Quantum free energy of scalar vibrations on a three-dimensional net with coordination 5 and 6 at T = 1/2

The infinite net has sites A, B, C and D in each cell (r₁,r₂,r₃). The bonds are A–B, A–B(1,0,0), A–D, A–D(0,1,0), A–D(0,0,−1), A–D(0,1,−1), B–C, B–C(0,1,0), B–C(0,0,−1), C–D, C–D(−1,0,0) and their translates, where a bare letter means cell 0. Each site has one displacement u, with mass 2 on A, D and 1 on B, C. Bonds have energy ½κ(u − u′)², with κ = 1 on every bond. With ħ and Boltzmann's constant 1, bound W, the excess of the quantum over the classical free energy per mode.

Bounds are rounded outwards (lower ones down, upper ones up), and the gaps between them come from the printed numbers.

W is the mean of g = T ln(sinh y/y), y = √x, over the eigenvalues x = ω² of D, the matrix of force constants with each row divided by the mass of its site. As a sum of T ln(1 + x/ν²) over Matsubara frequencies ν, g(x) has derivatives of alternating sign. The absolute entries of D map the site weights (1, 2, 2, 1) to (7, 18, 18, 7), at most 9 times as much, so x ≤ 9.

Each of the two sites A and D has four springs to mass 2 and two springs to mass 1, so Dᵢᵢ = 3 and (D²)ᵢᵢ = 3² + 4×1/4 + 2×1/2 = 11.
Each of the two sites B and C has two springs to mass 2 and three springs to mass 1, so Dᵢᵢ = 5 and (D²)ᵢᵢ = 5² + 2×1/2 + 3×1 = 29.

For k = 0, 1, …, the moments mₖ = ⟨xᵏ⟩ begin 1, 4, 20, 115, 5793/8, 38707/8, 269059/8, 1922113/8. The means of (9 − x)xᵏ begin 5, 16, 65, 2487/8, 6715/4, 9913.

A Gauss, Radau or Lobatto rule replaces the spectrum by a few weighted nodes with the same moments up to order K, fixing none, one or both ends of x's range as nodes. The others are the roots of a polynomial that is orthogonal under the weight which vanishes at those ends. The rule integrates a Hermite interpolant of g, whose remainder has one sign, so rules with a node at 0 give lower bounds and the others upper bounds.
K = 1: Lobatto gives (5/9) g(0) + (4/9) g(9), so W ≥ 0.267.
   Gauss gives g(4), so W ≤ 0.298.
K = 2: Radau gives (1/5) g(0) + (4/5) g(5), so W ≥ 0.2906.
   Radau gives (25/29) g(16/5) + (4/29) g(9) ≈ 0.2094 + 0.0832, so W ≤ 0.2926.
K = 3: Lobatto gives (23/195) g(0) + 0.797663 g(65/16) + (20/237) g(9) ≈ 0 + 0.240736 + 0.050876, so W ≥ 0.29161.
   Gauss, from the roots of 4x² − 35x + 60, gives 0.59214 g((35 − √265)/8) + 0.40786 g((35 + √265)/8) ≈ 0.10761 + 0.18422, so W ≤ 0.29183.
K = 4: Radau, from the roots of 120x² − 1193x + 2515, gives (143/2515) g(0) + 0.6492423 g(3.034122) + 0.293899 g(6.90754) ≈ 0 + 0.1501671 + 0.1415915, so W ≥ 0.291758.
   Radau, from the roots of 552x² − 4115x + 5992, gives 0.464159 g(1.98434) + 0.4939943 g(5.470371) + 0.0418465 g(9) ≈ 0.0722348 + 0.1943173 + 0.0252284, so W ≤ 0.291781.
K = 5: Lobatto, from the roots of 47936x² − 425800x + 798431, gives 0.0410799 g(0) + 0.5733017 g(2.689397) + 0.360706 g(6.19328) + 0.0249121 g(9) ≈ 0 + 0.118608 + 0.158140 + 0.015019, so W ≥ 0.291767.
   Gauss, from the roots of 4576x³ − 58184x² + 206951x − 190364, gives 0.2632265 g(1.430341) + 0.5292333 g(3.983513) + 0.2075402 g(7.301182) ≈ 0.0300022 + 0.1569189 + 0.1048490, so W ≤ 0.291771.

Gaps are relative to the last row's midpoint, W ≈ 0.292.
K | W ≥ | W ≤ | gap/W
6 | 0.29176897 | 0.29176932 | 0.00012%
7 | 0.291769113 | 0.291769162 | 1.7×10⁻⁵%
These rules and 16 exact moments took 0.1 s. The Wigner–Kirkwood series begins 1/3 − 1/18 + 23/1134 − 1931/201600 ≈ 0.2885. At K = 6, knowing only x ≤ 18 gives W ≤ 0.29176956, and having no ceiling W ≤ 0.29177004, which multiply the gap by 1.7 and 3.1.

The derivatives of √x and ln x alternate too, so the K = 7 rules put the zero-point energy per mode at 0.9617 ≤ ⟨ω⟩/2 ≤ 0.9653. For the classical free energy T⟨ln(ω/T)⟩ they give only the upper bound 0.6544, since the lower rule has a node at ω = 0.